Elementary eigenfunctions of NaN¹⁷⁺ at E = −2

An electron in ℝ³ has H = −½Δ − 11/r_A − 7/r_B in atomic units, with A and B fixed R apart. In ξ = (r_A+r_B)/R and η = (r_B−r_A)/R, some eigenfunctions are an exponential times a polynomial. At which distances does that happen for axial angular momentum 1 and energy −2? Which levels are these, and what bounds follow at other R?

Bounds are rounded outwards (lower ones down, upper ones up). Slacks come from the printed bounds.

Put p = R and ψ = (x+iy)f(ξ)g(η), with AB along z. Then 2r_Ar_B(H + 2) acts on fg as X + Y, where
X = −(ξ²−1)∂² − 4ξ∂ + p²(ξ²−1) − 18pξ and Y = −(1−η²)∂² + 4η∂ + p²(1−η²) − 4pη,
the last coefficients being R times the charges' sum 18 and difference 4. A solution needs Xf = αf and Yg = −αg. With s = ξ − 1, X acts as follows on the powers of s that multiply e^(−ps):
1 → −14p − 14ps,
s → −4 + (−10p − 4)s − 12ps²,
s² → −12s + (−6p − 10)s² − 10ps³,
s³ → −24s² + (−2p − 18)s³ − 8ps⁴,
s⁴ → −40s³ + (2p − 28)s⁴ − 6ps⁵,
s⁵ → −60s⁴ + (6p − 40)s⁵ − 4ps⁶,
s⁶ → −84s⁵ + (10p − 54)s⁶ − 2ps⁷,
s⁷ → −112s⁶ + (14p − 70)s⁷.
So it keeps polynomials of degree 7. In w = −η − 1, −Y has the same form, and keeps those of degree 0:
1 → 0.

The constant forces α = 0. The leading minors of minus the 8×8 tridiagonal matrix are
14p,
140p²,
840p³ − 616p²,
1680p⁴ − 19712p³ − 11088p²,
−3360p⁵ − 182336p⁴ − 332640p³ − 310464p²,
20160p⁶ + 354816p⁵ + 1798720p⁴ − 7451136p³ − 12418560p²,
−201600p⁷ − 1330560p⁶ + 62437760p⁵ + 283409280p⁴ − 173859840p³ − 670602240p²,
2822400p⁸ − 1046746624p⁶ + 23941741824p⁴ − 46942156800p².
The last vanishes, for p ≠ 0, exactly when 225p⁶ − 83446p⁴ + 1908621p² − 3742200 = 0. That has 3 positive roots. The zeros of f on ξ > 1 and of g on |η| < 1 then say which level it is, by Sturm's theorem, and it is named after its united-atom limit.

p ≈ 1.471, R₀ in [1.4711, 1.4712], α = 0: f ≈ (ξ+0.73)(ξ−1.29)(ξ−1.92)(ξ−2.87)(ξ−4.16)(ξ−5.90)(ξ−8.37)e^(−pξ) has 6 nodes and g ≈ e^(pη) has no node, so this is 8pπ.
p ≈ 4.709, R₀ in [4.7091, 4.7092], α = 0: f ≈ (ξ+0.91)(ξ+0.68)(ξ−1.09)(ξ−1.30)(ξ−1.64)(ξ−2.13)(ξ−2.87)e^(−pξ) has 5 nodes and g ≈ e^(pη) has no node, so this is 7pπ.
p ≈ 18.62, R₀ in [18.615, 18.616], α = 0: f ≈ (ξ+0.98)(ξ+0.92)(ξ+0.82)(ξ−1.02)(ξ−1.08)(ξ−1.17)(ξ−1.33)e^(−pξ) has 4 nodes and g ≈ e^(pη) has no node, so this is 6pπ.

By the virial theorem the product RE falls along a level as R grows. So (−2)R₀/R is a lower bound at every R < R₀, and an upper bound at every R > R₀. Here it is beside enclosures from long Laguerre and Legendre series with proved tails, the slack being its distance from their nearer end:
level | R | bound | enclosure | slack/(−E)
8pπ | 1.4 | E ≥ −2.102 | [−2.017, −2.016] | 4.2%
8pπ | 1.5 | E ≤ −1.961 | [−1.994, −1.993] | 1.6%
7pπ | 4.5 | E ≥ −2.093 | [−2.020, −2.019] | 3.6%
7pπ | 5 | E ≤ −1.883 | [−1.975, −1.974] | 4.6%
6pπ | 18 | E ≥ −2.069 | [−2.010, −2.009] | 2.9%
6pπ | 20 | E ≤ −1.861 | [−1.982, −1.981] | 6.1%